Three quarks of masses 1, 8 and 8 with a Coulomb strength of 0.4

In the 3D continuum (ħ = 1), with no exchange symmetry imposed, H = p₁²/2 + p₂²/16 + p₃²/16 + Σ (rᵢⱼ − 0.4/rᵢⱼ). Bound the lowest energy E at zero total momentum.

Final and intermediate bounds are rounded outwards (lower ones down, upper ones up), with their coefficients rounded in the safe direction. Gaps come from the printed numbers.

1. Sharing the kinetic energy. Each of these momenta is conjugate to its pair's separation, and is squared using p₁ + p₂ + p₃ = 0:
k₁₂ = 5p₁/6 − p₂/6, k₁₂² = 5p₁²/6 + p₂²/6 − 5p₃²/36
k₁₃ = 5p₁/6 − p₃/6, k₁₃² = 5p₁²/6 − 5p₂²/36 + p₃²/6
k₂₃ = p₂/2 − p₃/2, k₂₃² = −p₁²/4 + p₂²/2 + p₃²/2
The kinetic energy is at least 0.316k₁₂² + 0.316k₁₃² + 0.107k₂₃², term by term:
p₁²: (5/6)·0.316 + (5/6)·0.316 − (1/4)·0.107 ≤ 1/2
p₂²: (1/6)·0.316 − (5/36)·0.316 + (1/2)·0.107 ≤ 1/16
p₃²: −(5/36)·0.316 + (1/6)·0.316 + (1/2)·0.107 ≤ 1/16

2. The pairs. H is at least the sum of three pair Hamiltonians, each its ak² plus its potential. If φu > 0 and Q = r(h − ε)(φu)/φ ≥ 0, then h ≥ ε, by Barta's inequality. The polynomial u is the series solution of Q = 0, cut off and rounded down.
As 0.316 ≥ 1/3.17, pairs 12 and 13 are each at least h/3.17, with h = −∇² − 1.268/r + 3.17r.
ε = 3.24, φ = exp(−3.1r): Q = −ru″ − (2 − 6.2r)u′ + (4.932 − 12.85r + 3.17r²)u.
Then u = 1 + 2.466r + 2.433r² + 1.137r³ gives Q ≥ 0.003512r + 0.006656r² + 3.3090r³ − 6.8979r⁴ + 3.6042r⁵ ≥ 0, as 6.8979² ≤ 4·3.3090·3.6042.
As 0.107 ≥ 1/9.35, pair 23 is at least h/9.35, with h = −∇² − 3.74/r + 9.35r.
ε = 1.90, φ = exp(−4.3r): Q = −ru″ − (2 − 8.6r)u′ + (4.86 − 20.39r + 9.35r²)u.
Then u = 1 + 2.43r + 2.05r² gives Q ≥ 0.0178r + 5.025r² − 19.08r³ + 19.16r⁴ ≥ 0, as 19.08² ≤ 4·5.025·19.16.
So E ≥ 3.24/3.17 + 3.24/3.17 + 1.90/9.35 ≥ 2.247.

3. A Gaussian. Take ψ = exp(−(r₁₂² + r₁₃² + 5r₂₃²)/2), and read its coefficients as conductances, with Laplacian
L = [2, −1, −1; −1, 6, −5; −1, −5, 6].
With node 3 grounded, its inverse is [6, 1; 1, 2]/11.
The resistances Rᵢⱼ are 6 (12), 6 (13) and 2 (23), over 11. Each component of rᵢⱼ has the variance Rᵢⱼ/2, so ⟨r⟩ = 2√(R/π) and ⟨1/r⟩ = 2/√(πR), while ⟨pᵢ²⟩ = 3Lᵢᵢ/2. The kinetic energy is (3/4)(2 + 6/8 + 6/8) = 21/8, Σ⟨1/r⟩ = 2√(11/π)·(1/√6 + 1/√6 + 1/√2) ≥ 5.7019, and Σ⟨r⟩ = 2(√6 + √6 + √2)/√(11π) ≤ 2.1479.

4. The upper bound. Stretching that state by t gives ⟨H⟩ ≤ 21/(8t²) + 2.1479t − 2.2807/t. At t = 1.1, E ≤ 2.459.

Result: 2.247 ≤ E ≤ 2.459. The gap is 9.8% of the trial state's kinetic energy, (21/8)/1.1² ≈ 2.17. Exact pair levels, which guided each ε, would give 2.331, and a basis of Gaussians gives 2.363 (both uncertified).

Second case. With no exchange symmetry imposed, H = p₁²/2 + p₂²/16 + p₃²/16 + Σ (rᵢⱼ − 0.6/rᵢⱼ).

1. Sharing the kinetic energy.
k₁₂ = 7p₁/8 − p₂/8, k₁₂² = 7p₁²/8 + p₂²/8 − 7p₃²/64
k₁₃ = 7p₁/8 − p₃/8, k₁₃² = 7p₁²/8 − 7p₂²/64 + p₃²/8
k₂₃ = p₂/2 − p₃/2, k₂₃² = −p₁²/4 + p₂²/2 + p₃²/2
The kinetic energy is at least 68k₁₂²/225 + 68k₁₃²/225 + 26k₂₃²/225, term by term:
p₁²: (7/8)(68/225) + (7/8)(68/225) − (1/4)(26/225) = 1/2
p₂²: (1/8)(68/225) − (7/64)(68/225) + (1/2)(26/225) = 1/16
p₃²: −(7/64)(68/225) + (1/8)(68/225) + (1/2)(26/225) = 1/16

2. The pairs.
As 68/225 ≥ 1/3.31, pairs 12 and 13 are each at least h/3.31, with h = −∇² − 1.986/r + 3.31r.
ε = 2.14, φ = exp(−2.9r): Q = −ru″ − (2 − 5.8r)u′ + (3.814 − 10.55r + 3.31r²)u.
Then u = 1 + 1.907r + 1.297r² gives Q ≥ 0.001898r + 3.1831r² − 7.3712r³ + 4.2930r⁴ ≥ 0, as 7.3712² ≤ 4·3.1831·4.2930.
As 26/225 ≥ 1/8.66, pair 23 is at least h/8.66, with h = −∇² − 5.196/r + 8.66r.
ε = −2.58, φ = exp(−4.7r): Q = −ru″ − (2 − 9.4r)u′ + (4.204 − 19.51r + 8.66r²)u.
Then u = 1 + 2.102r + 1.514r² gives Q ≥ 0.001608r + 2.4780r² − 11.335r³ + 13.111r⁴ ≥ 0, as 11.335² ≤ 4·2.4780·13.111.
So E ≥ 2.14/3.31 + 2.14/3.31 − 2.58/8.66 ≥ 0.995.

3. A Gaussian. Take ψ = exp(−(r₁₂² + r₁₃² + 6r₂₃²)/2), and read its coefficients as conductances, with Laplacian
L = [2, −1, −1; −1, 7, −6; −1, −6, 7].
With node 3 grounded, its inverse is [7, 1; 1, 2]/13.
The resistances Rᵢⱼ are 7 (12), 7 (13) and 2 (23), over 13. The kinetic energy is (3/4)(2 + 7/8 + 7/8) = 45/16, Σ⟨1/r⟩ = 2√(13/π)·(1/√7 + 1/√7 + 1/√2) ≥ 5.9522, and Σ⟨r⟩ = 2(√7 + √7 + √2)/√(13π) ≤ 2.0986.

4. The upper bound. Stretching that state by t gives ⟨H⟩ ≤ 45/(16t²) + 2.0986t − 3.5713/t. At t = 1, E ≤ 1.340.

Result: 0.995 ≤ E ≤ 1.340. The gap is 12.3% of the trial state's kinetic energy, (45/16)/1² ≈ 2.81. Exact pair levels would give 1.103, and a basis of Gaussians gives 1.151 (both uncertified).